The first gap of a non-separable two-dimensional optical lattice, without searching the zone

An atom in the infinite continuum has H = −(∂x² + 0.75∂y²) + V, of period 2π in each coordinate, with

V = −0.6 C₁ − 0.6 C₂ − 0.8 C₃
C₁ = cos x
C₂ = cos y
C₃ = cos x cos y

All quantities are dimensionless, and Eₙ(k) is the nth Bloch level. Bound Δ = min E₂(k) − max E₁(k).

Bounds are rounded outwards (lower ones down, upper ones up). Percentages and bounds on Δ come from the printed numbers.

First compare with separable potentials. For factors in [−1, 1], a product falls short of 1 by at most the sum of their shortfalls, and is at most the mean of their squares. Both bounds are exact at the origin:

−1 + cos x + cos y ≤ C₃ ≤ 1/2 + (1/4) cos 2x + (1/4) cos 2y
V ≥ V₋ = −0.4 − 0.6 cos x − 0.2 cos 2x − 0.6 cos y − 0.2 cos 2y
V ≤ V₊ = 0.8 − 1.4 cos x − 1.4 cos y

Their bands are sums of one-dimensional bands, whose edges are periodic or antiperiodic levels. Leaving out the constants:

axis | V₋: band 1 starts above | V₋: band 2 starts above | V₊: band 1 ends below
x | −0.183 | 0.523 | −0.624
y | −0.232 | 0.449 | −0.723

So E₁ ≤ 0.8 − 0.624 − 0.723 = −0.547 and, exciting along y, E₂ ≥ −0.4 − 0.183 + 0.449 = −0.134. That proves Δ ≥ 0.413.

Next put walls at x, y = ±π. Every Bloch state is allowed by free (Neumann) walls, and every state within hard (Dirichlet) walls obeys any Bloch condition. So at all k, E₂ is at least the second free level N₂, and E₁ at most the first hard level D₁. The box's states separate by parity. Term by term, V ≥ v = −(0.6×1 + 0.6×1 + 0.8×1) = −2.

The factor cosⁿ(x/2) vanishes on the walls, and has ⟨−∂x²⟩ = n²/(8n − 4) and ⟨cos hx⟩ = n!²/[(n − h)!(n + h)!]. The product with n = 2 and 3 has kinetic energy 1/3 + 27/80, and ⟨C₁⟩ = 2/3, ⟨C₂⟩ = 3/4 and ⟨C₃⟩ = 1/2. So D₁ ≤ −0.579, which with the bound from V₋ gives Δ ≥ 0.445.

N₂ is the least of the second all-even free level and the other parities' lowest ones.

In large bases of sines and cosines, Ritz's method and a Schur complement, with V ≥ −2 on the omitted functions, give:

walls | first function | its energy | lowest level | second level
free | 1 | 0 | [−0.650, −0.649] | [0.731, 0.732]
free | sin(y/2) | 0.4875 | [0.28119, 0.28120] | –
free | sin(x/2) | 0.55 | [0.374, 0.375] | –
free | sin(x/2) sin(y/2) | 0.8375 | [0.803, 0.804] | –
hard | cos(x/2) cos(y/2) | −0.3625 | [−0.61416, −0.61415] | –

So N₂ ≥ 0.28119, from the sin(y/2) level, D₁ ≤ −0.61415, and Δ ≥ 0.89534. Conversely, E₂ ≤ 0.28120 at k = (0, 1/2) and E₁ ≥ −0.61416 at (1/2, 1/2), so Δ ≤ 0.89536. Reflected in the walls, a box's states are Bloch states, and here the walls lose nothing within the precision. Smaller bases, with at least one function for each level, fall short of that upper bound on Δ as follows.

kinetic energy up to | free functions | N₂ ≥ | D₁ ≤ | Δ ≥ | relative shortfall | time
1 | 7 | −0.84 | −0.36 | −0.48 | 154% | 7 ms
2.5 | 13 | 0.02 | −0.58 | 0.60 | 33% | 13 ms
5 | 24 | 0.2772 | −0.6107 | 0.8879 | 0.83% | 7 ms
10 | 44 | 0.28118 | −0.61409 | 0.89527 | 0.010% | 9 ms

Moving one pair of walls to 0 and 2π gives N₂ ≥ −0.624 and D₁ ≤ 0.439 for x; N₂ ≥ −0.638 and D₁ ≤ 0.374 for y. Each of these fails to separate the bands.